Choosing moments to bound the energy of an acyclic C₁₂H₁₄ dianion in the Hubbard model

The neutral parent is C₁₂H₁₄, with the SMILES [CH2]C(=C)C(=CC(=C)C=C)C([CH2])=C. Its 12 carbons, numbered in that order, have one π orbital each, and the 11 bonds are 1–2–3, 4–5–6–7, 8–9, 10–11, 2–4, 4–10, 6–8 and 10–12. The Hamiltonian is H = −t Σ hᵢⱼ + U Σ nᵢ↑nᵢ↓, where hᵢⱼ = Σσ (c†ᵢσ cⱼσ + h.c.) hops along a bond. Here t = 1 and U = 2, so energies are in units of t.

E₀ is the lowest energy of this finite lattice model with 14 π electrons. Which of 10 families of constraints raise a lower bound on it most?

Bounds are rounded outwards (lower ones down, upper ones up), and in the table of candidates, shares between 1.5% and 2% are rounded down. Unless stated otherwise, gaps and percentages come from the printed numbers.

The Hückel levels are ±2.224, ±1.777, ±1.414, ±0.845, ±0.423 and 0 (twice), so 14 free electrons close a shell below a gap of 0.423, at a total of −13.37. With the interaction, the best determinant found, with Sᶻ = 1, gives E₀ ≤ −5.1316, and a Lanczos vector of spin 0 over 627,264 determinants gives E₀ ≤ −5.8592. Their difference, 0.7276, serves as the correlation energy.

A ground state makes the matrix ⟨A†B⟩ positive semidefinite for A, B in any list of operators, and has ⟨A†(Σnᵢ − 14)⟩ = 0, so the least ⟨H⟩ under these conditions is a lower bound. The first list has 1, cᵢσ, nᵢ, nᵢ↑nᵢ↓, cᵢ↑cᵢ↓, the spins Sᵢ and their adjoints. Averaging over spin rotations and the eight permutations of the atoms that preserve H leaves 237 unknown moments, and the bound is −9.3686. No state has the optimal moments found. They make atom 6 empty, single and double with probabilities p₀ = 0.000, p₁ = 1.000 and p₂ = 0.000, for which Cauchy–Schwarz limits √(⟨h₅₆⟩² + ⟨h₆₇⟩² + ⟨h₆₈⟩²) to √(8p₁)(√p₀ + √p₂) = 0.00, yet they have √(0.894² + 1.592² + 0.805²) = 2.00.

At atom 2 the equations of motion are
  [c₂↑, H] = −c₁↑ − c₃↑ − c₄↑ + 2n₂↓c₂↑,
  [n₂↓c₂↑, H] = 2n₂↓c₂↑ − (n₂↓c₁↑ − S⁻₂c₁↓ + c†₁↓c₂↑c₂↓) − (n₂↓c₃↑ − S⁻₂c₃↓ + c†₃↓c₂↑c₂↓) − (n₂↓c₄↑ − S⁻₂c₄↓ + c†₄↓c₂↑c₂↓).
They suggest some of these 10 candidates, each taken together with adjoints, spin-rotated images and i ↔ j:
- Hubbard operators: nᵢ↓cᵢ↑ on the 12 atoms
- bond hops: c†ᵢσ cⱼσ′ on the 11 bonds
- bond pairs: cᵢσ cⱼσ′ on the 11 bonds
- spin-dressed electrons: Sᶻᵢcⱼ↑ + S⁻ᵢcⱼ↓ on the 11 bonds
- charge-dressed electrons: nᵢcⱼ↑ on the 11 bonds
- spin twists: Sᵢ×Sⱼ on the 11 bonds
- assisted hops: Σσ (nᵢ,−σ − ½)c†ᵢσ cⱼσ on the 11 bonds
- distant spin dressings: Sᶻᵢcₖ↑ + S⁻ᵢcₖ↓ on the 14 pairs i, k two bonds apart
- distant hops: c†ᵢσ cₖσ′ on the 14 pairs i, k two bonds apart
- two-site density matrices: ρ ⪰ 0 on the 11 bonds

Each round tries every candidate left. The table gives the share of the remaining gap that it closes, and the best is kept. A row ends when its family is kept. Nothing tried in round 5 reaches 2%, so we stop there. Figures for sets whose bounds aren't printed use unrounded values.

candidate | round 1 | round 2 | round 3 | round 4 | round 5
Hubbard operators | 80%
bond hops | 68% | 15% | 11% | 2% | 1.7%
bond pairs | 33% | 1% | 0% | 0% | <0.1%
spin-dressed electrons | 0% | 57%
charge-dressed electrons | 40% | 25% | 20% | 15%
spin twists | 0% | 0% | 0.3% | 0.1% | <0.1%
assisted hops | 42% | 8% | 10% | 1% | 0.1%
distant spin dressings | 0% | 43% | 40%
distant hops | 0% | 0.4% | 5% | 0.1% | <0.1%
two-site density matrices | 45% | 18% | 12% | 2% | 1%

round | added | moments | largest block | seconds for the kept set | E₀ ≥ | gap/correlation energy
1 | Hubbard operators | 330 | 16 | 0.2 | −6.5626 | 97%
2 | spin-dressed electrons | 608 | 30 | 0.6 | −6.1625 | 42%
3 | distant spin dressings | 1123 | 46 | 1.4 | −6.0424 | 25%
4 | charge-dressed electrons | 1673 | 60 | 4.6 | −6.0146 | 21%

The spin-dressed electrons work together with the Hubbard operators: they raise the bound by under 0.001 in round 1, but by 0.4001 in round 2. Once the Hubbard operators are in, the gain from bond hops falls from 2.393 to 0.107. Leaving one family out of the final set multiplies its gap by 6.4 (Hubbard operators), 2.0 (spin-dressed electrons), 1.56 (distant spin dressings) and 1.18 (charge-dressed electrons).

Here are some uncertified moments of the optima found, beside the symmetry-averaged trial state's. Spin correlations are left out where the energy needn't fix them yet.

moment | round 1 | round 2 | round 4 | trial state
⟨n₁⟩ | 1.157 | 1.252 | 1.279 | 1.376
⟨n₂⟩ | 1.149 | 1.146 | 1.130 | 1.148
⟨n₄⟩ | 1.178 | 1.123 | 1.105 | 1.016
⟨n₅⟩ | 1.203 | 1.142 | 1.137 | 1.101
⟨n₆⟩ | 1.154 | 1.120 | 1.102 | 1.021
⟨n₁↑n₁↓⟩ | 0.191 | 0.290 | 0.318 | 0.406
⟨n₂↑n₂↓⟩ | 0.283 | 0.280 | 0.269 | 0.287
⟨n₄↑n₄↓⟩ | 0.253 | 0.241 | 0.235 | 0.196
⟨n₅↑n₅↓⟩ | 0.263 | 0.244 | 0.249 | 0.233
⟨n₆↑n₆↓⟩ | 0.270 | 0.254 | 0.246 | 0.197
⟨h₁₂⟩ | 1.220 | 1.195 | 1.187 | 1.197
⟨h₂₄⟩ | 0.776 | 0.794 | 0.791 | 0.768
⟨h₄₅⟩ | 1.196 | 1.248 | 1.273 | 1.399
⟨h₅₆⟩ | 0.944 | 0.990 | 0.987 | 0.871
⟨h₆₇⟩ | 1.285 | 1.223 | 1.243 | 1.454
⟨S₁·S₂⟩ | – | −0.207 | −0.187 | −0.175
⟨S₂·S₄⟩ | – | −0.095 | −0.083 | −0.075
⟨S₄·S₅⟩ | – | −0.237 | −0.240 | −0.296
⟨S₅·S₆⟩ | – | −0.155 | −0.137 | −0.109

The mean occupations per one-electron orbital, each rounded on its own, are:

level | round 1 | round 2 | round 4 | trial state
−2.224 | 1.995 | 1.977 | 1.972 | 1.967
−1.777 | 1.994 | 1.964 | 1.960 | 1.956
−1.414 | 1.980 | 1.966 | 1.968 | 1.970
−0.845 | 1.970 | 1.914 | 1.916 | 1.905
−0.423 | 1.888 | 1.889 | 1.901 | 1.853
0.000 | 1.337 | 1.566 | 1.605 | 1.889
0.423 | 0.915 | 0.788 | 0.703 | 0.229
0.845 | 0.393 | 0.173 | 0.153 | 0.125
1.414 | 0.090 | 0.101 | 0.109 | 0.111
1.777 | 0.065 | 0.058 | 0.062 | 0.060
2.224 | 0.038 | 0.036 | 0.049 | 0.045

With the multipliers checked in interval arithmetic, the families kept give −6.0146 ≤ E₀ ≤ −5.8592. For other values of U, here is the bracket with the first list and Hubbard operators, and the share of it that one more family closes.

U | 1 | 4 | 8 | 16
E₀ ≤ | −9.374 | 0.074 | 9.740 | 26.801
E₀ ≥ | −9.604 | −1.392 | 7.641 | 24.317
bond hops | 9% | 16% | 13% | 9%
bond pairs | 0% | 1% | 0% | 0%
spin-dressed electrons | 66% | 55% | 59% | 62%
charge-dressed electrons | 32% | 27% | 35% | 46%
spin twists | 0% | 0% | 0% | 0%
assisted hops | 1% | 19% | 38% | 62%
distant spin dressings | 53% | 33% | 30% | 28%
distant hops | 0% | 0% | 0% | 0%
two-site density matrices | 15% | 25% | 43% | 62%